Weighted clusters for the spin-1/2 Heisenberg model on a bond-depleted triangular lattice, J = (0.3, 1)

Spins 1/2 sit on an infinite triangular lattice with 1/2 of its bonds removed. Its 2D cell has four sites (A1, A2, B1, B2), and B2(0,1) is B2 shifted by (0,1) cells. Each cell's six bonds form two symmetry classes:
class 1, J₁ = 0.3: A1–B1, A1–B2, A2–B1, A2–B2(0,1) (making chains)
class 2, J₂ = 1: A1–A2(−1,0), A1–A2(−1,−1) (making chains)
H = Σ J Sᵢ·Sⱼ counts each bond once, with ħ = 1. Bound the ground-state energy per site, e.

Bounds are rounded outwards (lower ones down, upper ones up). Unless stated otherwise, gaps and percentages come from the printed numbers.

Let c₁, c₂ be the means of ⟨S·S⟩ over each class. Then e = 0.3 c₁ + 0.5 c₂. Adding angular momenta shows c₁ + 2c₂ ≥ −5/4 on a three-arm star (A1, B1, A2(−1,0), A2(−1,−1)) and 2c₁ + 2c₂ ≥ −3/2 on a four-arm star (A1, B1, B2, A2(−1,0), A2(−1,−1)). Multiplying by 0.2 and 0.05 and summing gives e ≥ −0.3250.

Any state bounds e from above. These repeat a unit along the given cell vectors, perhaps with commuting or disjoint gates on top, so that interval arithmetic can evaluate them on the infinite lattice.
optimized unit | repeated by | e ≤
eight unentangled spins | (2,0) (0,1) | −0.2 + 10⁻⁶
eight spins with 12 commuting gates exp(−iθSᶻSᶻ), one a bond, in local axes | (2,0) (0,1) | −0.2725
two 12-site clusters | (2,1) (2,−2) | −0.2635
one 16-site cluster joined by two 4-site gates | (2,0) (0,2) | −0.2758

For Anderson's cluster bound, spread one cell's total couplings, 1.2 for c₁ and 2 for c₂, over the matching terms in a cluster, to make an operator W. Averaged over its symmetry copies, ⟨W⟩ = 4e in the ground state, so e ≥ λ/4 for its lowest eigenvalue λ. The weights can be tuned, and other terms added with weights that cancel over equivalent places, since neither changes that average. These are five of 46 clusters tried with tuned weights, each the best trade-off of bound and simplicity in its size range, except V, picked as a weaker contrast:
I, A1 with its four neighbours: A1, B1, B2, A2(−1,0), A2(−1,−1)
II, a class-1 bond with its four neighbours and two further sites: A1, B1, B2, A2(−1,0), A2(−1,−1), A2, B2(0,1), A1(0,1)
III, B1 with its two neighbours and eight further sites: B1, A1, A2, A1(1,0), A2(−1,0), B2, B2(0,1), A1(1,1), A2(−1,−1), A1(0,1), A2(0,−1)
IV, B1 with its two neighbours and ten further sites: B1, A1, A2, A1(1,0), A2(−1,0), B2, B2(0,1), A1(1,1), A2(−1,−1), A1(0,1), A2(0,−1), A1(0,−1), A2(0,1)
V, a hexagon with four of its eight neighbours and three further sites: A1, B1, A2, A1(1,0), A2(0,−1), B2, A2(−1,0), A2(−1,−1), B1(−1,0), B2(−1,0), A1(−1,0), B1(1,0), B2(1,0)

The table has certified lower bounds on e, with the number of free weights in brackets. The gap is from a row's best bound to the best trial state's energy, relative to that energy's magnitude, 0.2758.
cluster | sites | bonds by class | equal weights | tuned weights | added pair terms | added four-site terms | gap | seconds
I | 5 | 2+2 | −0.3077 | none free | none free | none free | 12% | <0.1
II | 8 | 5+3 | −0.3472 | −0.3058 (6) | −0.2982 (14) | −0.2980 (46) | 8.0% | 0.4
III | 11 | 6+6 | −0.3223 | −0.3040 (4) | −0.2965 (13) | −0.2962 (112) | 7.4% | 25
IV | 13 | 6+8 | −0.3389 | −0.3025 (5) | −0.2947 (21) | not run | 6.9% | 4
V | 13 | 10+4 | −0.3365 | −0.3077 (5) | −0.2998 (21) | not run | 8.7% | 3
On IV, tuned weights close 58% of the gap from −0.3389 and added pair terms 12%. The 11 sites of III beat the 13 of V by 0.0036.

Number the sites of IV from 1 to 13. Each row's terms share its weight evenly.
for | terms | equal weight | mean in a ground state of that W | tuned weight
c₁ | 1–2, 1–3 | 0.4 | −0.382 | 0.64
c₁ | 2–6, 3–7 | 0.4 | −0.346 | 0.53
c₁ | 6–11, 7–10 | 0.4 | −0.441 | 0.03
c₂ | 2–5, 3–4 | 0.5 | −0.359 | 0.89
c₂ | 2–9, 3–8 | 0.5 | −0.234 | 0.88
c₂ | 4–11, 5–10 | 0.5 | −0.500 | 0.13
c₂ | 8–13, 9–12 | 0.5 | −0.683 | 0.1
Equal weights let c₂ be −0.683 on 8–13 but −0.234 on the equivalent 2–9. Tuning gives these two terms the weights 0.050 and 0.44, and both means become −0.424 in a mixture of the tuned W's lowest states. For total Sᶻ = 1/2, 3/2, 5/2, 7/2, 9/2, W's lowest levels are −1.2098, −1.1912, −1.1620, −1.1166, −1.0612, and no other sector goes below the least of them. With these rounded weights, interval Cholesky factorization proves W ≥ −1.2098, so e ≥ −0.3025.

That optimum still tells apart operators that the lattice makes equivalent. Added terms equalize the sets (a), (b) and (c) in turn, each the best of up to four tried, using five of the 16 further free weights.
set | added terms | mean just before its turn | weight
(a) | S·S on 1–10, 1–11 | −0.291 | −0.09
(a) | S·S on 2–7, 3–6 | −0.146 | 0.17
(a) | S·S on 6–12, 7–13 | −0.357 | −0.08
(b) | S·S on 2–8, 3–9 | −0.142 | 0.06
(b) | S·S on 4–10, 5–11 | −0.206 | −0.02
(b) | S·S on 4–12, 5–13 | −0.233 | −0.04
(c) | S·S on 2–4, 3–5 | −0.130 | 0.03
(c) | S·S on 8–10, 9–11 | −0.163 | −0.03
The seven earlier weights are now 0.6, 0.57, 0.03, 0.88, 0.89, 0.11, 0.12. With this rounding, W ≥ −1.1882, so e ≥ −0.2971, a gain of 0.0054. With unrounded weights, the three steps bring 84%, 13% and 3% of the gain. The table's −0.2947 comes from a separate certificate, with all 21 free weights tuned to seven decimals.

The best lower bound is the table's entry for IV with added pair terms, whose certificate isn't printed. So −0.2947 ≤ e ≤ −0.2758, which is 0.0758 to 0.0947 below the unentangled state's −0.2. Quantum Monte Carlo on 896 sites at temperature 1/40 gives an uncertified −0.2821 ± 0.0001, 67% of the way from the lower bound to the upper.
uncertified mean | optimum of cluster IV | best trial state | difference × coefficient in e
c₁ | −0.2889 | −0.2475 | 0.0124
c₂ | −0.4160 | −0.4032 | 0.0064
The last column adds up to 0.0188, which differs from cluster IV's gap of 0.0189 owing to rounding.

Retuning cluster IV, without added terms, at other values of J₁ gives these bounds, beside its uncertified means:
J₁ | e ≥ | c₁ | c₂
−0.3 | −0.2811 | 0.20 | −0.44
−0.1 | −0.2449 | 0.15 | −0.46
0.1 | −0.2511 | −0.20 | −0.46
0.5 | −0.3688 | −0.36 | −0.38
0.7 | −0.4434 | −0.39 | −0.35
1.1 | −0.6052 | −0.42 | −0.29
Used as a trial state at another J₁, the original ground state has energy e + (c₁)(J₁ − 0.3), which can't be below that row's bound. Since e ≤ −0.2758, J₁ = 1.1 gives c₁ ≥ (−0.6052 + 0.2758)/0.8 ≥ −0.412 and J₁ = 0.1 gives c₁ ≤ (−0.2511 + 0.2758)/(−0.2) ≤ −0.123.